Spectral gap of a quantum graph with 14 vertices and 16 wires

The wires are AD, DL of length 1; AB, CK, HI of length 2; AC, BF, EH, GH, GN, IJ of length 3; BI, CE, DG, EF, FM of length 4. The Hamiltonian is −d²/dx², with ψ continuous and outgoing slopes that add up to zero at each vertex, so λ₁ = 0. Bound the gap λ₂. Does an extra wire raise it or lower it?

Bounds are rounded outwards (lower ones down, upper ones up). Percentages and ratios come from the printed bounds.

Cutting CK, DL, FM, GN or IJ disconnects the graph, so rearrangement compares it only with an interval of the same length 46 (Nicaise): λ₂ ≥ π²/2116 ≥ 0.00466.

From above, take ψ linear on each wire, with A = −1, B = 2, C = 1, D = −3, E = 2, F = 7, G = −7, H = −3, I = −2, J = −3, K = 1, L = −3, M = 12, N = −9.

wire | ℓ | ∫ψ′² | ∫ψ | ∫ψ²
AB | 2 | 9/2 | 1 | 2
AC | 3 | 4/3 | 0 | 1
AD | 1 | 4 | −2 | 13/3
BF | 3 | 25/3 | 27/2 | 67
BI | 4 | 4 | 0 | 16/3
CE | 4 | 1/4 | 6 | 28/3
CK | 2 | 0 | 2 | 2
DG | 4 | 4 | −20 | 316/3
DL | 1 | 0 | −3 | 9
EF | 4 | 25/4 | 18 | 268/3
EH | 3 | 25/3 | −3/2 | 7
FM | 4 | 25/4 | 38 | 1108/3
GH | 3 | 16/3 | −15 | 79
GN | 3 | 4/3 | −24 | 193
HI | 2 | 1/2 | −5 | 38/3
IJ | 3 | 1/3 | −15/2 | 19
all | 46 | 219/4 | 1/2 | 2924/3

With its mean removed, λ₂ ≤ (219/4)/(2924/3 − (1/2)²/46) = 30222/538013 ≤ 0.05618.

On all such functions, ∫ψ′² − 0.054∫ψ² has the diagonal (1.725, 0.9213, 0.9213, 2.142, 0.6353, 0.6353, 0.7367, 1.023, 0.9213, 0.2793, 0.464, 0.982, 0.178, 0.2793) and the off-diagonals −1.009 for ℓ = 1, −0.518 for ℓ = 2, −0.3603 for ℓ = 3 and −0.286 for ℓ = 4. Of its pivots 1.73, 0.766, 0.831, 1.35, 0.531, 0.259, 0.668, 0.353, −0.706, 0.463, 0.179, 0.370, 0.060, 0.018, one is negative, so these functions' gap exceeds 0.054. The rest of a general ψ vanishes at the vertices, adds its energy without a cross term, and costs at least π²/16. By Cauchy–Schwarz, 1/λ₂ ≤ 1/0.054 + 16/π², so λ₂ ≥ 0.04965. Dividing the wires into equal elements, the same two arguments give:

length | nodes | lower | upper | width/upper | time
1 | 44 | 0.05250 | 0.05279 | 0.55% | 2 ms
1/2 | 90 | 0.052544 | 0.052615 | 0.13% | 5 ms
1/4 | 182 | 0.052553 | 0.052572 | 0.036% | 20 ms
1/8 | 366 | 0.0525561 | 0.0525606 | 0.0086% | 90 ms

On a wire of length ℓ, a solution of energy k² is fixed by its end values, which allows an exact count. The number of levels below k² is Σ⌊kℓ/π⌋ plus the number of negative Gaussian pivots of the vertex matrix with diagonal Σ cot kℓ and off-diagonals −1/sin kℓ.

Here every kℓ is below π, so only the pivots count.

k | pivots, A to N | count
0.22925 | 7.53, 3.33, 3.61, 5.90, 2.29, 1.07, 2.89, 1.40, −4.11, 1.82, 0.764, 1.59, 0.234, 8.2×10⁻⁵ | 1
0.22926 | 7.53, 3.33, 3.61, 5.90, 2.28, 1.07, 2.89, 1.40, −4.11, 1.82, 0.763, 1.59, 0.233, −0.00019 | 2

The count alone gives 0.0525555 ≤ λ₂ ≤ 0.0525602, and its lower bound is 11 times the first one. The elements' best lower bound is sharper, so in all 0.0525561 ≤ λ₂ ≤ 0.0525602.

An extra wire adds both a connection and some length. The same count is repeated for four of the 91 pairs of vertices, starting where the trial ψ differs most.

added | ℓ | trial ψ at its vertices | new λ₂ ≥ | new λ₂ ≤ | change of midpoint
MN | 1 | 12, −9 | 0.073933 | 0.073934 | +41%
MN | 3 | 12, −9 | 0.063717 | 0.063718 | +21%
MN | 8 | 12, −9 | 0.039519 | 0.039520 | −25%
AN | 1 | −1, −9 | 0.057478 | 0.057479 | +9.4%
AN | 3 | −1, −9 | 0.054877 | 0.054879 | +4.4%
AN | 8 | −1, −9 | 0.044506 | 0.044507 | −15%
CJ | 1 | 1, −3 | 0.053158 | 0.053159 | +1.1%
CJ | 3 | 1, −3 | 0.052989 | 0.052990 | +0.82%
CJ | 8 | 1, −3 | 0.050361 | 0.050362 | −4.2%
DI | 1 | −3, −2 | 0.052253 | 0.052254 | −0.58%
DI | 3 | −3, −2 | 0.051581 | 0.051583 | −1.9%
DI | 8 | −3, −2 | 0.049013 | 0.049014 | −6.7%

Among these, the largest rise is 41%, for MN of length 1, and the largest fall is 25%, for MN of length 8.